Sobolev's inequality for an ellipsoidal well

A particle in three dimensions has H = −∇² − λv (ħ²/2m = 1), with v = 1/(s² + 1)³ and s² = 2x² − xy + 4y² + z². Enclose the coupling λ* above which it binds.

Bounds are rounded outwards (lower ones down, upper ones up). Their gap and ratio come from the rounded numbers as printed.

Sobolev's inequality ∫|∇ψ|² ≥ 3(π/2)^(4/3)‖ψ‖₆² and Hölder's exclude binding while λ(∫v^(3/2))^(2/3) ≤ 3(π/2)^(4/3). The form s² has the matrix [[2, −1/2, 0], [−1/2, 4, 0], [0, 0, 1]], with determinant 31/4 and trace 7. As ∫s²v^(3/2) ds = 8/105, ∫v^(3/2) = 4π·(8/105)/√(31/4) = 64√31·π/3255, and λ* ≥ 3(341775π²/65536)^(1/3) > 11.15.

For a trial function f(s), cut off far out, |∇s|² averages to a third of the trace. Here f = 1/√(s² + 1) has ∫s²f′² ds = 3π/16 and ∫s²vf² ds = π/32, so λ* ≤ (7/3)·(3π/16)/(π/32) = 14.

So 11.15 ≤ λ* ≤ 14.00, a gap of 20% of the upper bound. The bounds' ratio is 1.26, of which a factor 1.18 is the arithmetic over the geometric mean of the matrix's eigenvalues.